The third S level of four bosons on a centre of charge 10, by projecting the repulsion

Four identical spinless bosons of unit mass and charge −1 move around a fixed charge Z = 10. In the continuum and in atomic units, H = Σᵢ(pᵢ²/2 − 10/rᵢ) + Σᵢ<ⱼ 1/rᵢⱼ. The sector S has L = 0 and even parity, with multiplets at E₁ ≤ E₂ ≤ …. Enclose E₃.

Bounds and ranges are rounded outwards (lower ends down, upper ends up), with the blocks' levels rounded down. The shares kept and each step's gap come from the printed numbers.

Without repulsion the orbitals lie at −50/n², and S begins with 1s⁴ at −200; 1s³2s at −162.5; 1s³3s at −155.556; 1s³4s at −153.125. So E₃ ≥ −155.556. As Z → ∞ the third level becomes 1s³3s. The hydrogenic Slater integrals of 1s³3s, in units of Z, are F⁰ = 5/8 for 1s²; F⁰ = 815/8192, G⁰ = 189/32768 for 1s3s.

For a projector P on pair functions, Cauchy–Schwarz gives 1/r₁₂ ≥ P(P r₁₂ P)⁻¹P (Bazley). With a single function this replaces ⟨1/r₁₂⟩ by 1/⟨r₁₂⟩. At Z = 10 the six pairs of 1s³3s S are:
pair | number | ⟨1/r₁₂⟩ | ⟨r₁₂⟩ | share kept
1s² S | 3 | F⁰ = 6.250 | 0.2188 | 73%
1s3s S | 3 | F⁰ + G⁰ = 1.053 | 1.359 | 70%
Summed over pairs, that keeps 15.9 of a repulsion of 21.9.

Let P cover all pairs from 1s–3s, so that a boson outside this set feels no repulsion. Lower all omitted orbitals of each l to the first of them, written for instance ≥4s (Fox). This comparison Hamiltonian splits into blocks. The inner block, with all four in the set, has 15 states, starting at −171.691, −143.086 and −138.893. The others have infinitely degenerate levels. Here are the lowest few, one for each symmetry of the core, which is named by its largest component:
1s³ S + ≥4s: −135.807 − 50/16 ≥ −138.932
1s² S + ≥2p, ≥2p: −95.259 − 50/4 − 50/4 ≥ −120.259
The first undercuts −138.893, so E₃ ≥ −138.932.

Next we add hydrogenic shells or compact orbitals r^(l+j) exp(−20r), j = 0, 1, …, whose one-boson levels are also replaced by lower bounds. Compact (1,1) means one s and one p in all. At each step E₃ lies above the lesser of the two block columns, and below full CI in the same orbitals, all verified in interval arithmetic. Gaps are relative to 20.677, the best CI energy's rise above −155.556, and times leave out the integrals and the other moves.
step | added | states | inner block's third level | lowest other block | CI | gap | seconds | other moves tried, and their gaps
1 | 1s–3s | 15 | −138.893 | S + ≥4s at −138.932 | −132.751 | 30% | 0.1 | –
2 | compact (1,1) | 46 | −136.418 | S + ≥4s at −136.464 | −133.144 | 16% | 0.02 | 4s: 22%
3 | 4s | 86 | −136.384 | S + ≥5s at −135.321 | −134.522 | 9.0% | 0.02 | compact (2,2,1): 10%
4 | compact (2,2,1) | 247 | −135.663 | S + ≥5s at −134.649 | −134.729 | 4.5% | 0.09 | 5s: 8.7%
5 | compact (3,3,2,1) | 782 | −135.404 | S + ≥5s at −134.444 | −134.800 | 2.9% | 0.2 | 5s: 4.3%; 2p: 4.4%
6 | compact (5,4,3,2) | 2549 | −135.255 | S + ≥5s at −134.356 | −134.846 | 2.0% | 0.4 | 5s: 2.7%; 2p: 2.9%
7 | compact (7,6,5,4,3) | 17405 | −135.130 | S + ≥5s at −134.261 | −134.868 | 1.3% | 3.0 | 5s: 1.9%; 2p: 2.0%
8 | 5s | 18890 | −135.123 | S + ≥6s at −133.650 | −134.877 | 1.2% | 3.5 | 2p: 1.3%
9 | 6s | 20518 | −135.120 | S + ≥7s at −133.282 | −134.879 | 1.2% | 3.2 | 2p: 1.2%
Step 3 moves the limiting block's ≥4s to ≥5s, worth 50(1/16 − 1/25) = 1.13, and the bound, now set by the inner block, gains 0.080. Thus −135.120 ≤ E₃ ≤ −134.879, from step 9.

These diagnostics are uncertified, and use unrounded values. The last CI state's repulsion of 19.4 comes mainly from the pair symmetries below. The fourth column is the share that the projection misses in each step's own CI state. The last is how far the third inner level, whichever state that then is, falls if this symmetry's repulsion is dropped.
symmetry | pairs | repulsion | missed at steps 1–9 | fall
S | 6.00 | 19.4 | 27%, 8.4%, 5.7%, 3.0%, 2.1%, 1.7%, 1.1%, 1.1%, 1.1% | 20.4
In all 0.22 is missed, 99.93% of it in S pairs, against a last gap of 0.241. Traces aside, the CI state (in brackets, the inner block's) has 3.999 (3.999) s bosons, and in unscreened orbitals it includes 61% (64%) 1s³3s, 30% (27%) 1s³4s, 4.8% (4.7%) 1s³2s and 1.1% (0.96%) 1s³5s.

The S continuum starts at the lowest S level of three bosons, which a separate calculation puts in [−132.06, −132.05]. So E₃ is bound by 2.81 to 3.07. Step 9's other eigenvalues put E₁ in [−165.160, −164.770] and E₂ in [−138.820, −138.564]. With the inner block's next level in place of its third, the lower bound on E₄ first clears −134.879 at step 4, with −134.649, and reaches −133.857 at step 9, which proves E₄ − E₃ ≥ 1.022.

Beyond first order, Δ = E₃ + (14/9)Z² − 2.19077Z lies in [−1.473, −1.231]. Projection and CI at other charges give:
Z = 6 (1s–5s, 2p + 25 compact): E₃ in [−44.209, −44.096], Δ in [−1.354, −1.240]
Z = 18 (1s–6s + 25 compact): E₃ in [−466.283, −465.783], Δ in [−1.717, −1.216]